Closing an energy window from both sides: 7 electrons in 7 orbitals of CH₂=CH···H···CH₂CH₃ with H1 1.48 Å from C2 and 1.21 Å from C7

The reacting complex CH₂=CH···H···CH₂CH₃, with H1 1.48 Å from C2 and 1.21 Å from C7, in a straight line. Bond lengths in Å: C2–C3 1.32. We keep 7 electrons in 7 localized ROHF/6-31G* orbitals of the doublet, and freeze the other 26. Filled in the mean field: 1 = σ(C2–C3), 2 = σ(C2–H1–C7), 3 = π(C2–C3). Half filled: 4 = sp(C2) − sp(C7). Empty: 5 = π*(C2–C3), 6 = σ*(H1–C7), 7 = σ*(C2–C3).

H = Σ h_pq E_pq + ½ Σ (pq|rs)(E_pq E_rs − δ_qr E_ps), where E_pq = a_p†a_q + b_p†b_q, and a and b annihilate up and down electrons. Our bounds are for this finite model, defined by these rounded integrals, with h_pq = h_qp, (pq|rs) = (qp|rs) = (rs|pq) and all others zero. Repulsion integrals under 10 were replaced by their mean field. All energies are in millihartree.
h11 = −3579, h22 = −2638, h33 = −2658, h44 = −2595, h55 = −2438, h66 = −1768, h77 = −2207, h12 = −62, h14 = −27, h16 = 14, h17 = −138, h24 = −315, h26 = −143, h35 = −190, h46 = 287, h47 = −60, h67 = 33
(11|11) = 767, (11|22) = 267, (11|33) = 523, (11|44) = 420, (11|55) = 520, (11|66) = 287, (11|77) = 682, (22|22) = 601, (22|33) = 248, (22|44) = 411, (22|55) = 258, (22|66) = 593, (22|77) = 266, (33|33) = 457, (33|44) = 358, (33|55) = 466, (33|66) = 260, (33|77) = 500, (44|44) = 489, (44|55) = 385, (44|66) = 424, (44|77) = 420, (55|55) = 502, (55|66) = 274, (55|77) = 525, (66|66) = 626, (66|77) = 287, (77|77) = 663
(13|13) = 70, (14|14) = 32, (15|15) = 25, (17|17) = 137, (24|24) = 96, (26|26) = 133, (34|34) = 15, (35|35) = 135, (37|37) = 28, (45|45) = 23, (46|46) = 80, (47|47) = 27, (57|57) = 41
(11|14) = −36, (11|24) = 91, (11|46) = −100, (11|47) = 27, (22|14) = 32, (22|17) = 35, (22|24) = −62, (22|26) = 72, (22|35) = 53, (22|46) = 42, (33|14) = −15, (33|24) = 71, (33|26) = 11, (33|46) = −75, (33|47) = 13, (44|12) = 13, (44|14) = 28, (44|16) = −14, (44|17) = 75, (44|24) = 65, (44|26) = 10, (44|35) = 92, (44|46) = −67, (44|47) = −10, (55|14) = −12, (55|24) = 80, (55|26) = 10, (55|46) = −86, (55|47) = 10, (66|14) = 31, (66|17) = 44, (66|24) = −49, (66|26) = 78, (66|35) = 61, (66|46) = 36, (66|47) = −10, (77|14) = −32, (77|24) = 91, (77|46) = −102, (77|47) = 16
(12|14) = 11, (13|45) = 18, (13|57) = 48, (14|16) = −12, (14|17) = 21, (14|35) = 21, (14|47) = 11, (15|34) = 10, (15|37) = 26, (17|24) = 24, (17|35) = 103, (17|46) = −31, (17|47) = −23, (24|26) = 31, (24|35) = 28, (24|46) = −76, (26|46) = −29, (27|47) = 10, (34|45) = 17, (35|46) = −31, (35|47) = −23, (45|56) = −10, (45|57) = 11, (47|67) = −12

We want a narrow window on the energy E of the lowest doublet. Is the lower bound or the trial state more at fault? The variational 2-RDM (two-electron reduced density matrix) lower bound, or bootstrap, is a semidefinite program. Its unknowns are the one- and two-body moments (expectation values), and it minimizes ⟨H⟩ under conditions that the true state meets. The moments that it finds, the minimizer, need not be those of any state. They can be taken real, and averaged over spin rotations and the changes of orbitals' signs that leave H unchanged. For an open shell, averaging over rotations makes the program smaller but the bound weaker. We start with the sum rules ⟨N⟩ = 7, ⟨E_pq N⟩ = 7⟨E_pq⟩ and ⟨S²⟩ = ¾, and with ⟨O†O⟩ ≥ 0 for every O that removes two electrons (the P condition), adds two (Q) or moves one (G). At each step we try further conditions, going on to larger ones, up to a limit, if none gains much. We shortlist them by their results, and from that list keep the cheapest that gains at least two thirds as much as the best. We then try some larger trial states, and take the smallest that would gain more than that condition did. As if full CI were out of reach, we allow at most 666 coefficients.

For orbital 1, say, α1 = a1†a1, β1 = b1†b1, α1′ = 1 − α1, n1 = E11, m1 = 2 − n1, q1 = n1 − 1, S1 is its spin, and z1, s1 and d1 project on zero, single and double occupation. A configuration lists the number of electrons in each orbital. The upper bound comes from a cheap configuration-interaction (CI) trial state, here CI in the configurations 2221000, 2201200, 1211101, 2021020, 2121010, 0221002 and 2211100, at −12338.881. Its main configurations, with their weights rounded down, are 2221000 94.0%, 2201200 3.0%, 2121010 0.83%, 2211100 0.74%, 1211101 0.65%, 2021020 0.47%. We start from the minimizer's likeliest configuration, and add others, now and later, in order of their gains in perturbation theory. Numbers are computed in floating point unless they are called proved. Proved bounds are rounded outwards. Unproved energies and gains can be off by 1 in their last digit, as we round them so that they add up. Working uses the printed numbers, an expectation value given without working uses the unrounded moments, and a 0 may be a small number rounded.

Step 1. P, Q and G give −12357.902, which leaves a gap of 19.021. We show a few of the moments, rounded, in units of 10⁻⁴. We mostly pick ones that differ a lot from the trial state's, or that a test below depends on.
moment | meaning | trial state | minimizer
s4 | orbital 4 singly occupied | 10000 | 9869
z2 | σ(C2–H1–C7) empty | 47 | 115
m2n6 | holes in σ(C2–H1–C7) times electrons in σ*(H1–C7) | 273 | 449
S2·S4 | spin correlation of σ(C2–H1–C7) and orbital 4 | −40 | −86
S3·S4 | spin correlation of π(C2–C3) and orbital 4 | −39 | 62
E62 | an electron from σ(C2–H1–C7) to σ*(H1–C7) | 35 | 45
E62² | a pair from σ(C2–H1–C7) to σ*(H1–C7) | −1333 | −1671
Against the trial state, the minimizer changes the terms of H that move no electrons by +24.18. Among the others, it saves most on moving an electron from σ(C2–H1–C7) to σ*(H1–C7) (−4.57), then a pair from σ(C2–H1–C7) to σ*(H1–C7) (−4.49), then a pair from π(C2–C3) to π*(C2–C3) (−4.33).

Erdahl's T1 condition is ⟨O†O + OO†⟩ ≥ 0 for any sum O of products of three annihilators. The three-body terms cancel. T2 is like T1, but for products of a creator followed by two annihilators. The negative eigenvalues of the whole T1 matrix, over spin orbitals, add up to −2212 in those units, with most weight on products of the orbitals 246 (16%), 345 (15%), 137 (6%) and 236 (4%). Those of T2 add up to −8458, led by 2†24 (5%), 6†46 (5%), 3†34 (4%) and 4†35 (4%).

To find the numbered tests, we scan thousands of simple inequalities at the minimizer, and pick a few that it breaks, favouring short ones with a large estimated gain.

(1) An odd number of electrons in σ(C2–H1–C7), orbital 4 and σ*(H1–C7) leaves a net spin. With Y = m2 − q4 − n6 and T = S2 + S4 + S6, Y + 2Tz is odd, so its square is at least 1, and averaging over rotations gives 3Y² + 4T² ≥ 3.
⟨Y²⟩ = ⟨1 + m2 + n6 + 2 z2 − s4 + 2 d6 − 2 m2q4 − 2 m2n6 + 2 q4n6⟩ = 10000 + 254 + 241 + 2(115) − 9869 + 2(112) − 2(44) − 2(449) + 2(−27) = 40
⟨T²⟩ = ⟨¾ s2 + ¾ s4 + ¾ s6 + 2 S2·S4 + 2 S2·S6 + 2 S4·S6⟩ = ¾(24) + ¾(9869) + ¾(17) + 2(−86) + 2(5) + 2(−85) = 7100.5
⟨3Y² + 4T² − 3⟩ = 3(40) + 4(7100.5) − 30000 = −1478, which is impossible. The trial state gives 0.

(2) The spin of orbital 4 can couple to σ(C2–H1–C7) only while that holds one electron, and S2·S4 is −¾ in a singlet and ¼ in a triplet. So S2·S4 ≥ −¾ s2.
⟨¾ s2 + S2·S4⟩ = ¾(24) + (−86) = −68, which is impossible. The trial state gives 23.2.

Braces limit O to some orbitals. Three sets in braces give the orbitals for each of O's three factors. Doublet or quartet limits O to that spin. We can ask that a few orbitals have a positive reduced density matrix, with only the electron numbers and spins that the other orbitals can complete. Its higher moments are new unknowns, shared with any other condition on those orbitals.
A condition's cost is its number of Lagrange multipliers: one for an equation or inequality, and r(r + 1)/2 for each spin block with r rows, which makes 3724 for P, Q and G. Its least eigenvalue is that of its matrix at the current minimizer, in the moments' units, with a row for each distinct product of operators. Its gain is the rise in the bound when we add it and solve again. A density matrix has a row for each allowed state. Higher moments are chosen to make the least eigenvalue as large as possible, even where kept conditions share them.
To search for good orbitals for a type of condition, we estimate the gains of many choices, solve with up to three of the most promising, and list the best. Other candidates may just take the orbitals of a numbered test. In all we solve with 15 conditions, and list 8.
condition | cost | least eigenvalue | gain
density matrix of {2,4} | 15 | −13 | 0.543
(1) for every choice of orbitals | 35 | – | 2.100
(2) for every choice of orbitals | 42 | – | 1.039
quartet T2 on {2,4,6} | 45 | −87 | 1.774
quartet T1 on {1,2,4,6,7} | 55 | −64 | 1.946
density matrix of {2,4,6} | 105 | −5.4 | 2.424
T1 on {3,4,5,6} | 220 | −163 | 1.446
quartet T2 on {1,2,4,6,7}†{1,4,6}{2,4,6} | 465 | −90 | 1.880
We keep (1) for every choice of orbitals, and the gap falls to 16.921.

We can also lower the upper bound. The trial state has 13 coefficients, one for each spin-adapted configuration, and we try some with more.
trial state | coefficients | fall in energy
the same CI with 2022010, 2112100, 0201202 and 2210110 added | 19 | 2.381
CI with a fixed number of electrons in each group of orbitals (2 in {1,7}, 2 in {2,6}, 2 in {3,5}, 1 in {4}) | 76 | 2.546
CISD (up to two electrons moved from 2221000) | 169 | 5.649
multireference CISD (up to two electrons moved from 2221000, 2201200 or 2121010) | 404 | 7.972
We move to the same CI with 2022010, 2112100, 0201202 and 2210110 added, at −12341.262, and the gap falls to 14.540.

Step 2.
moment | meaning | trial state | minimizer
d7 | σ*(C2–C3) doubly occupied | 24 | 49
m3 | holes in π(C2–C3) | 754 | 945
n5 | electrons in π*(C2–C3) | 754 | 926
E62² | a pair from σ(C2–H1–C7) to σ*(H1–C7) | −1344 | −1735
E43E54 | electrons from π(C2–C3) to orbital 4 and from orbital 4 to π*(C2–C3) | −1207 | −2020

The negative eigenvalues of T1 add up to −1838, led by 345 (19%), 246 (9%), 135 (5%) and 235 (5%). Those of T2 add up to −7790, led by 5†45 (6%), 5†35 (6%), 3†34 (5%) and 3†35 (5%).

(3) This tests the amplitude for moving an electron from π(C2–C3) to π*(C2–C3) with the T1 operators u = a3b4a5, v = a3b3a4 and w = a4a5b5, writing (u,v) for ⟨u†v + vu†⟩.
(u,u) = ⟨α3β4α5 + α3′β4′α5′⟩ = ⟨¼ m3 + ¼ n5 − ¼ m3q4 − ¼ m3n5 + ¼ q4n5 − ⅓ S3·S4 + ⅓ S3·S5 − ⅓ S4·S5⟩ = ¼(945) + ¼(926) − ¼(8) − ¼(1762) + ¼(−18) − ⅓(−5) + ⅓(−1) − ⅓(−44) ≈ 37
(v,v) = ⟨α3β3α4 + α3′β3′α4′⟩ = ⟨½ − ½ m3 + ½ q4 + z3 − ½ m3q4⟩ = 5000 − ½(945) + ½(37) + 414 − ½(8) = 4956
(w,w) = ⟨α4α5β5 + α4′α5′β5′⟩ = ⟨½ − ½ q4 − ½ n5 + d5 + ½ q4n5⟩ = 5000 − ½(37) − ½(926) + 423 + ½(−18) = 4932.5
(u,v) = ⟨a5†b4†b3a4⟩ = ⟨⅙ E53 + ⅙ E53q4 + ⅓ E43E54⟩ = ⅙(41) + ⅙(−26) + ⅓(−2020) ≈ −671
(u,w) = ⟨−a4†b5†b4a3⟩ = ⟨−⅙ E53 − ⅙ E53q4 − ⅓ E43E54⟩ = −⅙(41) − ⅙(−26) − ⅓(−2020) ≈ 671
(v,w) = ⟨a5†b5†b3a3⟩ = ⟨½ E53²⟩ = ½(−3675) = −1837.5
For O = 9u + v − w, (O,O) = 81(37) + 4956 + 4932.5 + 18(−671) − 18(671) − 2(−1837.5) = −7595.5, which is impossible. The trial state gives 3253.

(4) The spin of σ*(C2–C3) can't pair fully with σ(C2–C3) and π*(C2–C3) at once. They have spin j ≤ 1, and its product with a spin ½ is at least −(j + 1)/2. So S7·(S1 + S5) ≥ −s7.
⟨s7 + S1·S7 + S5·S7⟩ = 60 + (−38) + (−44) = −22, which is impossible. The trial state gives 0.1.

We solve with 14 conditions, and list 8.
condition | cost | least eigenvalue | gain
(4) alone | 1 | – | 0.128
T1 on {3,4,5} | 37 | −146 | 0.992
density matrix of {1,5,7} | 105 | −1.4 | 0.256
density matrix of {2,4,6} | 105 | −2.4 | 0.657
quartet T1 on {1,3,4,5,6,7} | 210 | −13 | 0.249
quartet T2 on {1,3,5,7} | 300 | −18 | 0.729
density matrices of {1,3,7}, {1,5,7}, {2,4,6} and {3,4,5} | 420 | −15 | 2.476
T1 on {1,3,4,5,7} | 875 | −150 | 3.197
We keep the density matrices of {1,3,7}, {1,5,7}, {2,4,6} and {3,4,5}, and the gap falls to 12.064.

trial state | coefficients | fall in energy
the same CI with 2120020, 1212100, 2101210 and 2210101 added | 26 | 2.175
CI with a fixed number of electrons in each group of orbitals (2 in {1,7}, 2 in {2,6}, 2 in {3,5}, 1 in {4}) | 76 | 0.165
CISD (up to two electrons moved from 2221000) | 169 | 3.268
CISDT (up to three electrons moved from 2221000) | 465 | 4.404
We move to CISD (up to two electrons moved from 2221000), at −12344.530, and the gap falls to 8.796.

Step 3. The unit is now 10⁻⁵.
moment | meaning | trial state | minimizer
m1n7 | holes in σ(C2–C3) times electrons in σ*(C2–C3) | 1577 | 2330
m2n5 | holes in σ(C2–H1–C7) times electrons in π*(C2–C3) | 60 | 2188
m3n5 | holes in π(C2–C3) times electrons in π*(C2–C3) | 12936 | 15878
n5n6 | electrons in π*(C2–C3) times electrons in σ*(H1–C7) | 39 | 2131
E53² | a pair from π(C2–C3) to π*(C2–C3) | −32555 | −35542
Against the trial state, the minimizer changes the terms of H that move no electrons by +14.58. Among the others, it saves most on moving a pair from π(C2–C3) to π*(C2–C3) (−4.03), then a pair from σ(C2–H1–C7) to σ*(H1–C7) (−3.71), then a pair from σ(C2–C3) to σ*(C2–C3) (−3.21).

The negative eigenvalues of T1 add up to −16226, led by 246 (10%), 345 (9%), 256 (5%) and 356 (5%). Those of T2 add up to −66047, led by 4†35 (4%), 5†45 (3%), 4†26 (3%) and 2†24 (2%).

(5) This tests the amplitude for moving two electrons from π(C2–C3) and π*(C2–C3) to σ(C2–C3) and σ*(C2–C3) with the T1 operators u = a1a4a7 and v = a3a4a5.
(u,u) = ⟨α1α4α7 + α1′α4′α7′⟩ = ⟨¼ m1 + ¼ n7 − ¼ m1q4 − ¼ m1n7 + ¼ q4n7 + ⅓ S1·S4 + ⅓ S1·S7 + ⅓ S4·S7⟩ = ¼(1627) + ¼(1579) − ¼(134) − ¼(2330) + ¼(58) + ⅓(−141) + ⅓(−355) + ⅓(−104) = 0
(v,v) = ⟨α3α4α5 + α3′α4′α5′⟩ = ⟨¼ m3 + ¼ n5 − ¼ m3q4 − ¼ m3n5 + ¼ q4n5 + ⅓ S3·S4 + ⅓ S3·S5 + ⅓ S4·S5⟩ = ¼(8969) + ¼(8992) − ¼(142) − ¼(15878) + ¼(73) + ⅓(−644) + ⅓(−290) + ⅓(−576) ≈ 0.2
(u,v) = ⟨a1†a7†a5a3⟩ = ⟨⅙ E13E75 − ⅙ E73E15⟩ = ⅙(−514) − ⅙(−54) ≈ −77
For O = u + v, (O,O) = 0 + 0.2 + 2(−77) ≈ −154, which is impossible. The trial state gives 36. Mixing in 154/190 ≈ 81% of the trial state would repair it, so alone it can close at most that much of the gap.

T2′ extends T2 by letting each of its two squares add its own single annihilators, on any of the same orbitals, to O.
We solve with 20 conditions, and list 9. From a long list like this one we also drop some at random, but never the best of all.
condition | cost | least eigenvalue | gain
(5) alone | 1 | – | 0.102
T1 on {4}{1,3}{5,7} | 46 | −77 | 0.136
T1 on {1,3,4,5,7} | 875 | −281 | 1.342
density matrix of {1,2,4,7} | 943 | −6.9 | 1.080
quartet T2 on {2,3,4,5,6} | 1275 | −553 | 0.354
T2 on {3,5,6}†{4,6}{2,4,5,6,7} | 1407 | −660 | 0.779
T1 on {1,3,4,5,6,7} | 2695 | −618 | 2.144
quartet T2 on {1,3,4,5,7}†{1,4,5,6,7}{3,4,5,6,7} | 2850 | −312 | 1.236
T2′ on {2,3,4,5,6}†{2,4,5}{4,5,6} | 3705 | −934 | 0.863
We keep T1 on {1,3,4,5,6,7}, and the gap falls to 6.652.

trial state | coefficients | fall in energy
the same CI with 0201202, 2101210 and 2001220 added | 173 | 1.572
the same CI with 0201202, 2101210, 2001220, 1111111, 1011121, 0121012, 2011120 and 1200211 added | 198 | 2.186
CISDT (up to three electrons moved from 2221000) | 465 | 1.136
CI with at most three singly occupied orbitals | 560 | −10.127
We move to the same CI with 0201202, 2101210, 2001220, 1111111, 1011121, 0121012, 2011120 and 1200211 added, at −12346.716, and the gap falls to 4.466.

Step 4. The unit is now 10⁻⁴.
moment | meaning | trial state | minimizer
m1m2 | holes in σ(C2–C3) times holes in σ(C2–H1–C7) | 3 | 116
m2n5 | holes in σ(C2–H1–C7) times electrons in π*(C2–C3) | 22 | 158
m2n6 | holes in σ(C2–H1–C7) times electrons in σ*(H1–C7) | 320 | 362
E21 | an electron from σ(C2–C3) to σ(C2–H1–C7) | 5 | 42
E62² | a pair from σ(C2–H1–C7) to σ*(H1–C7) | −1436 | −1598

The negative eigenvalues of T1 add up to −604, led by 246 (11%), 256 (11%), 157 (6%) and 236 (6%). Those of T2 add up to −2705, led by 2†24 (5%), 4†26 (4%), 2†25 (3%) and 6†46 (3%).

(6) This tests the amplitude for moving an electron from σ(C2–C3) to σ(C2–H1–C7) with the T1 operators u = a2a4a6, v = a1a2a6 and w = a1a4a6.
(u,u) = ⟨α2α4α6 + α2′α4′α6′⟩ = ⟨¼ m2 + ¼ n6 − ¼ m2q4 − ¼ m2n6 + ¼ q4n6 + ⅓ S2·S4 + ⅓ S2·S6 + ⅓ S4·S6⟩ = 0
(v,v) = ⟨α1α2α6 + α1′α2′α6′⟩ = ⟨½ n6 + ¼ m1m2 − ¼ m1n6 − ¼ m2n6 + ⅓ S1·S2 + ⅓ S1·S6 + ⅓ S2·S6⟩ = 27
(w,w) = ⟨α1α4α6 + α1′α4′α6′⟩ = ⟨¼ m1 + ¼ n6 − ¼ m1q4 − ¼ m1n6 + ¼ q4n6 + ⅓ S1·S4 + ⅓ S1·S6 + ⅓ S4·S6⟩ = 43
(u,v) = ⟨a4†a1α2′ − a4†a1α6⟩ = ⟨⅙ E41m2 − ⅙ E41n6 + ⅙ E42E21 + ⅙ E61E46⟩ = 10
(u,w) = ⟨−a2†a1 + a2†a1α4 + a2†a1α6⟩ = ⟨−⅓ E21 + ⅙ E21q4 + ⅙ E21n6 − ⅙ E41E24 − ⅙ E61E26⟩ = −13
(v,w) = ⟨−a4†a2α1′ + a4†a2α6⟩ = ⟨−⅙ E42m1 + ⅙ E42n6 − ⅙ E41E12 − ⅙ E62E46⟩ = 12
For O = 3u − v + w, (O,O) = 9(0) + 27 + 43 − 6(10) + 6(−13) − 2(12) = −92, which is impossible. The trial state gives 70. So alone it can close at most 92/162 ≈ 57% of the gap.

We solve with 12 conditions, and list 7.
condition | cost | least eigenvalue | gain
(6) alone | 1 | – | 0.069
(6) with any coefficients | 6 | −8.6 | 0.120
quartet T1 | 630 | −14 | 0.297
T1 on {1,3,4,5,7} | 875 | 0.05 | 0.000
quartet T2 on {1,4,7}†{1,3,4,5,7}{2,3,4,5,7} | 1035 | −10 | 0.216
T2 on {1,3,4,5,6,7}†{2,4}{4,6} | 1074 | −21 | 0.492
T1 on {1,2,3,4,5,6} | 2695 | −27 | 1.041
The last addition has cut the gain of T1 on {1,3,4,5,7} from 1.342 to 0.000. We keep T1 on {1,2,3,4,5,6}, and the gap falls to 3.425.

trial state | coefficients | fall in energy
the same CI with 0211102, 1102201 and 0021022 added | 203 | 0.193
the same CI with 0211102, 1102201, 0021022, 0202201, 1200202, 2002210, 2100220 and 1201201 added | 209 | 0.341
multireference CISD (up to two electrons moved from 2221000 or 2201200) | 274 | −0.307
multireference CISD (up to two electrons moved from 2221000, 2201200 or 2121010) | 404 | 0.137
The condition gained more, so the trial state stays.

We stop here, at our limit of four steps.

These four additions cost 5845. Leaving out each addition in turn would lose 0.000, 0.414, 1.448 and 1.041. So (1) for every choice of orbitals could now be dropped. For comparison, with the last trial state, P, Q and G would leave 3.134 with all of T1 at a cost of 6958, or 0.921 with all of T2′ at a cost of 74781.

For the member of the multiplet with Sz = S, which S₊ annihilates, instead of the average over rotations, P, Q and G alone would cost 10675 and leave an energy gap of 5.423.

For the conditions that we kept, the Lagrange multipliers write H as a constant plus terms with nonnegative expectation values (a sum-of-squares certificate, too long to print). Rounding them and the trial state, checking in exact arithmetic and rounding the result outwards proves −12350.142 ≤ E ≤ −12346.716.
Evaluating the certificate in the trial state shows where the remaining gap is, rounded so as to add up: 0.167 in P, 0.170 in Q, 1.603 in G, 0.289 in the density matrices of {1,3,7}, {1,5,7}, {2,4,6} and {3,4,5}, 0.738 in T1 on {1,3,4,5,6,7} and 0.458 in T1 on {1,2,3,4,5,6}. The other condition has under 0.001. Full CI, which is affordable here, gives −12347.272, so 0.556 of the gap is the trial state's own error.